5 spin-polarized fermions with linear forces in 3D

In the 3D continuum (ħ = 1), 5 spin-polarized fermions have H = Σ pᵢ²/2 + Σ rᵢⱼ, with 10 pairs. Bound the lowest energy E at zero total momentum.

Final and intermediate bounds are rounded outwards (lower ones down, upper ones up), with their coefficients rounded in the safe direction. Gaps come from the printed numbers.

1. Hall and Post's identity. At zero total momentum Σ pᵢ² = Σ (pᵢ − pⱼ)²/5, so H is 2/5 of a sum over pairs of h = −∇² + 5r/2. All 10 pairs are odd in r.

2. A Coulomb envelope. Positive powers of r are convex in 1/r, so they lie above their tangents, and −∇² − g/r ≥ −g²/(2ℓ + 2)² at angular momentum ℓ.
Touching at r = 1.5, h ≥ −∇² + 7.5 − 5.625/r ≥ 7.5 − 5.625²/16 ≥ 5.5224 for odd pairs.
So E ≥ 4·5.5224 ≥ 22.089.

3. Local energies. If φu > 0 and Q = r(h − ε)(φu)/φ ≥ 0, then h ≥ ε at that angular momentum, by Barta's inequality. The polynomial u is the series solution of Q = 0, cut off and rounded down.
Odd pairs are lowest at ℓ = 1.
ε = 5.6, φ = r·exp(−2r): Q = −ru″ − (4 − 4r)u′ + (8 − 9.6r + 2.5r²)u.
Then u = 1 + 2r gives Q ≥ 14.4r − 16.7r² + 5r³ ≥ 0, as 16.7² ≤ 4·14.4·5.
ε = 5.90, φ = r·exp(−2.2r): Q = −ru″ − (4 − 4.4r)u′ + (8.8 − 10.74r + 2.5r²)u.
Then u = 1 + 2.2r + 1.83r² gives Q ≥ 11.08r² − 14.16r³ + 4.575r⁴ ≥ 0, as 14.16² ≤ 4·11.08·4.575.
ε = 6.07, φ = r·exp(−3r): Q = −ru″ − (4 − 6r)u′ + (12 − 15.07r + 2.5r²)u.
Then u = 1 + 3r + 3.89r² + 2.81r³ + 1.18r⁴ gives Q ≥ 0.03r + 0.07r² + 0.1377r³ + 9.858r⁴ − 10.76r⁵ + 2.95r⁶ ≥ 0, as 10.76² ≤ 4·9.858·2.95.
ε = 6.15, φ = r·exp(−3.5r): Q = −ru″ − (4 − 7r)u′ + (14 − 18.4r + 2.5r²)u.
Then u = 1 + 3.5r + 5.51r² + 5.132r³ + 3.106r⁴ + 1.244r⁵ + 0.3080r⁶ gives Q ≥ 0.004r² + 0.018r³ + 0.0382r⁴ + 0.0036r⁵ + 2.1234r⁶ − 2.5572r⁷ + 0.77r⁸ ≥ 0, as 2.5572² ≤ 4·2.1234·0.77.
The first polynomial gives E ≥ 4·5.6 = 22.4, and the last E ≥ 4·6.15 = 24.6.

4. A trial state. Fill the unit oscillator's orbitals, labelled by Cartesian quanta: (0,0,0) (1,0,0) (0,1,0) (0,0,1) (2,0,0) for all spins parallel. The pair distribution follows from the form factors ⟨a|e^(ik·r)|b⟩, quoted without e^(−x/2), where x = k²/2. Each mode contributes the Laguerre polynomial Lₙ(y) on the diagonal, and the squared modulus (m!/n!)y^(n−m)[Lₘ^(n−m)(y)]² between m < n quanta, with y half the square of that component of k. The squared form factors between different orbitals average to x/3 for (0,0,0)(1,0,0), (0,0,0)(0,1,0), (0,0,0)(0,0,1); x²/10 for (0,0,0)(2,0,0); x²/15 for (1,0,0)(0,1,0), (1,0,0)(0,0,1), (0,1,0)(0,0,1); 2x/3 − 0.4x² + x³/14 for (1,0,0)(2,0,0); x³/70 for (0,1,0)(2,0,0), (0,0,1)(2,0,0).
Averaged over directions, the square of the diagonal form factors' sum is 25 − 50x/3 + 62x²/15 − 17x³/35 + x⁴/36.
Exchange removes the sum of all squared moduli, 5 + 1.4x² − 3x³/35 + x⁴/36.
Halving the rest, Σ⟨e^(ik·rᵢⱼ)⟩ = (10 − 25x/3 + 41x²/30 − x³/5)e^(−x). By Fourier transformation, xʲe^(−x) adds to ⟨rˢ⟩ the Gaussian's value times (−s/2)(1 − s/2)…(j − 1 − s/2).
In Σ⟨rᵢⱼ⟩ the powers of x count as 1, −1/2, −1/4, −3/8 times 2√(2/π), which gives (10 + 25/6 − 41/120 + 0.075)·2√(2/π) ≤ 22.182.
No particle can lose a quantum, so the centre of mass is in its ground state, and the relative motion has the oscillator energy 5 + 6 = 11, half of it kinetic.

5. The upper bound. Stretching that state by t gives ⟨H⟩ ≤ 11/(2t²) + 22.182t. At t = 0.79, E ≤ 26.337.

Result: 24.6 ≤ E ≤ 26.337. Relative to the trial state's kinetic energy, (11/2)/0.79² ≈ 8.81, the gaps are 48.2% (Coulomb envelope), 44.7% (first polynomial) and 19.7% (last polynomial). The pair's numerical solution, which guided each ε, would give 24.766 (uncertified).

Second case. 5 fermions (4 up, 1 down) have H = Σ pᵢ²/2 + Σ rᵢⱼ, with 10 pairs.

1. Hall and Post's identity. At zero total momentum Σ pᵢ² = Σ (pᵢ − pⱼ)²/5, so H is 2/5 of a sum over pairs of h = −∇² + 5r/2. Total spin at least 3/2 makes at least 3·5·3/8 + 15/8 = 15/2 of the 10 pairs triplets on average, and those are odd in r. Odd levels lie higher, so that least number is the worst case.

2. A Coulomb envelope.
Touching at r = 0.93, h ≥ −∇² + 4.65 − 2.16225/r ≥ 4.65 − 2.16225²/4 ≥ 3.4811 for even pairs.
Touching at r = 1.5, h ≥ −∇² + 7.5 − 5.625/r ≥ 7.5 − 5.625²/16 ≥ 5.5224 for odd pairs.
So E ≥ 3.4811 + 3·5.5224 ≥ 20.048.

3. Local energies.
Even pairs are lowest at ℓ = 0.
ε = 3.8, φ = exp(−1.5r): Q = −ru″ − (2 − 3r)u′ + (3 − 6.05r + 2.5r²)u.
Then u = 1 + 1.5r gives Q ≥ 2.95r − 6.58r² + 3.75r³ ≥ 0, as 6.58² ≤ 4·2.95·3.75.
ε = 4.09, φ = exp(−2.2r): Q = −ru″ − (2 − 4.4r)u′ + (4.4 − 8.93r + 2.5r²)u.
Then u = 1 + 2.2r + 1.738r² gives Q ≥ 0.002r + 5.7956r² − 10.021r³ + 4.345r⁴ ≥ 0, as 10.021² ≤ 4·5.7956·4.345.
ε = 4.18, φ = exp(−2.6r): Q = −ru″ − (2 − 5.2r)u′ + (5.2 − 10.94r + 2.5r²)u.
Then u = 1 + 2.6r + 2.68r² + 1.32r³ gives Q ≥ 0.02r + 0.024r² + 4.636r³ − 7.741r⁴ + 3.3r⁵ ≥ 0, as 7.741² ≤ 4·4.636·3.3.
Odd pairs are lowest at ℓ = 1.
ε = 5.6, φ = r·exp(−2r): Q = −ru″ − (4 − 4r)u′ + (8 − 9.6r + 2.5r²)u.
Then u = 1 + 2r gives Q ≥ 14.4r − 16.7r² + 5r³ ≥ 0, as 16.7² ≤ 4·14.4·5.
ε = 5.90, φ = r·exp(−2.2r): Q = −ru″ − (4 − 4.4r)u′ + (8.8 − 10.74r + 2.5r²)u.
Then u = 1 + 2.2r + 1.83r² gives Q ≥ 11.08r² − 14.16r³ + 4.575r⁴ ≥ 0, as 14.16² ≤ 4·11.08·4.575.
ε = 6.07, φ = r·exp(−3r): Q = −ru″ − (4 − 6r)u′ + (12 − 15.07r + 2.5r²)u.
Then u = 1 + 3r + 3.89r² + 2.81r³ + 1.18r⁴ gives Q ≥ 0.03r + 0.07r² + 0.1377r³ + 9.858r⁴ − 10.76r⁵ + 2.95r⁶ ≥ 0, as 10.76² ≤ 4·9.858·2.95.
The first polynomials give E ≥ 3.8 + 3·5.6 = 20.6, and the last E ≥ 4.18 + 3·6.07 = 22.39.

4. A trial state. Fill the unit oscillator's orbitals, labelled by Cartesian quanta: (0,0,0) (1,0,0) (0,1,0) (0,0,1) for spin up; (0,0,0) for spin down. The squared form factors between different orbitals average to x/3 for (0,0,0)(1,0,0), (0,0,0)(0,1,0), (0,0,0)(0,0,1); x²/15 for (1,0,0)(0,1,0), (1,0,0)(0,0,1), (0,1,0)(0,0,1).
Averaged over directions, the square of the diagonal form factors' sum is 25 − 10x + x².
Exchange removes the sum of all squared moduli, 4 + x² (spin up) and 1 (spin down).
Halving the rest, Σ⟨e^(ik·rᵢⱼ)⟩ = (10 − 5x)e^(−x).
In Σ⟨rᵢⱼ⟩ the powers of x count as 1, −1/2 times 2√(2/π), which gives (10 + 5/2)·2√(2/π) ≤ 19.948.
No particle can lose a quantum, so the centre of mass is in its ground state, and the relative motion has the oscillator energy 3 + 6 = 9, half of it kinetic.

5. The upper bound. Stretching that state by t gives ⟨H⟩ ≤ 9/(2t²) + 19.948t. At t = 0.77, E ≤ 22.950.

Result: 22.39 ≤ E ≤ 22.950. Relative to the trial state's kinetic energy, (9/2)/0.77² ≈ 7.59, the gaps are 38.2% (Coulomb envelope), 31.0% (first polynomial) and 7.4% (last polynomial). The pair's numerical solution would give 22.881 (uncertified).